Be³⁺ in a spherical cavity with a harmonic potential and a Robin wall: local-energy bounds

In atomic units, H = −½∇² − 4/r + 8r² acts in the 3D continuum region r < 1, with ∂ψ/∂r = 0.25ψ at r = 1. Bound E, the lowest level with ℓ = 0, from both sides. Levels are counted within that sector.

Bounds are rounded outwards (lower ones down, upper ones up). Gaps come from the printed numbers.

Put r = x and write the radial function as f(x). On 0 < x < 1,
  Hf = [−x f″ − 2f′ − (8 − 16x³)f]/(2x).
The boundary condition is f′(1) = (1/4)f(1). If f > 0 inside, E lies between the extremes of the local energy e = Hf/f (Barta). For e to stay finite, f needs f′(0) = −4f(0) (the cusp).

For f = a₀ + a₁x + a₂x² that means 4a₀ + a₁ = 0 and a₀ − 3a₁ − 7a₂ = 0, so f = 7 − 28x + 13x². It has a zero between 0 and 1/2, since f(1/2) = −15/4, and gives no bound.

Degree 6 allows:
  f = 152 − 608x + 1124x² − 1227x³ + 832x⁴ − 328x⁵ + 59x⁶,
  f′ = −608 + 2248x − 3681x² + 3328x³ − 1640x⁴ + 354x⁵,
  f″ = 2248 − 7362x + 9984x² − 6560x³ + 1770x⁴,
  2x·Hf = −1880x + 5732x² − 4392x³ − 6544x⁴ + 18130x⁵ − 20104x⁶ + 13312x⁷ − 5248x⁸ + 944x⁹,
  e = (−940 + 2866x − 2196x² − 3272x³ + 9065x⁴ − 10052x⁵ + 6656x⁶ − 2624x⁷ + 472x⁸)/(152 − 608x + 1124x² − 1227x³ + 832x⁴ − 328x⁵ + 59x⁶).
Expand both polynomials in x^j(1 − x)^(8 − j):
j | numerator | denominator | ratio
0 | −940 | 152 | −6.18
1 | −4654 | 608 | −7.65
2 | −8454 | 1124 | −7.52
3 | −8902 | 1261 | −7.06
4 | −5725 | 917 | −6.24
5 | −2762 | 442 | −6.25
6 | −904 | 145 | −6.23
7 | −202 | 31 | −6.52
8 | −25 | 4 | −6.25
The denominators are positive, so f has no other zero and e is a weighted mean of the ratios. Rows 1 and 0, rounded outwards, prove −7.66 ≤ E ≤ −6.18. Subdivision sharpens that to −7.19 ≤ E ≤ −6.18, with e least near x = 0.33.

Degree 8 does better:
  f = 166 − 664x + 1267x² − 1585x³ + 1516x⁴ − 1152x⁵ + 649x⁶ − 232x⁷ + 39x⁸,
  f′ = −664 + 2534x − 4755x² + 6064x³ − 5760x⁴ + 3894x⁵ − 1624x⁶ + 312x⁷,
  f″ = 2534 − 9510x + 18192x² − 23040x³ + 19470x⁴ − 9744x⁵ + 2184x⁶,
  2x·Hf = −2290x + 8884x² − 14984x³ + 11808x⁴ + 2230x⁵ − 17560x⁶ + 23304x⁷ − 18744x⁸ + 10384x⁹ − 3712x¹⁰ + 624x¹¹,
  e = (−1145 + 4442x − 7492x² + 5904x³ + 1115x⁴ − 8780x⁵ + 11652x⁶ − 9372x⁷ + 5192x⁸ − 1856x⁹ + 312x¹⁰)/(166 − 664x + 1267x² − 1585x³ + 1516x⁴ − 1152x⁵ + 649x⁶ − 232x⁷ + 39x⁸).
Expand both polynomials in x^j(1 − x)^(10 − j):
j | numerator | denominator | ratio
0 | −1145 | 166 | −6.898
1 | −7008 | 996 | −7.036
2 | −19039 | 2761 | −6.896
3 | −31520 | 4567 | −6.902
4 | −34655 | 4981 | −6.957
5 | −26506 | 3779 | −7.014
6 | −14081 | 2040 | −6.902
7 | −5448 | 785 | −6.940
8 | −1492 | 214 | −6.972
9 | −270 | 39 | −6.923
10 | −28 | 4 | −7.000
Rows 1 and 2, rounded outwards, prove −7.037 ≤ E ≤ −6.895. Subdivision sharpens that to −7.000 ≤ E ≤ −6.897, with e least at x = 1.

The next level in the sector is Δ ≈ 9.11 higher. Polynomials fitted to flatten e about a numerical solution's energy, checked exactly, give:
degree | lower | upper | gap/Δ | seconds
4 | −10.0 | −2.8 | 0.79 | 0.008
6 | −7.08 | −6.73 | 0.038 | 0.009
8 | −6.953 | −6.938 | 0.0016 | 0.01
10 | −6.94590 | −6.94557 | 3.6e-5 | 0.02
13 | −6.9457343 | −6.9457326 | 1.9e-7 | 0.03

At E ≈ −6.946 the eigenfunction's series begins 1 − 4x + 7.65x² − 9.73x³ + 10.0x⁴ − 9.31x⁵, and f/166 begins 1 − 4x + 7.63x² − 9.55x³ + 9.13x⁴ − 6.94x⁵. The printed f of degree 8 has ⟨r⟩ ≈ 0.3468, against 0.3468 for the eigenfunction (both uncertified). Its bounds are 0.011 Δ apart, while its mean energy is only 1.6e-7 Δ above E (from unrounded values).

Local-energy bounds on the lowest level at four values of ℓ:
ℓ | lower | upper
0 | −6.9458 | −6.9457
1 | 1.0157 | 1.0158
2 | 5.4939 | 5.4940
3 | 10.5759 | 10.5760
So E lies below every level of ℓ = 1, 2 and 3.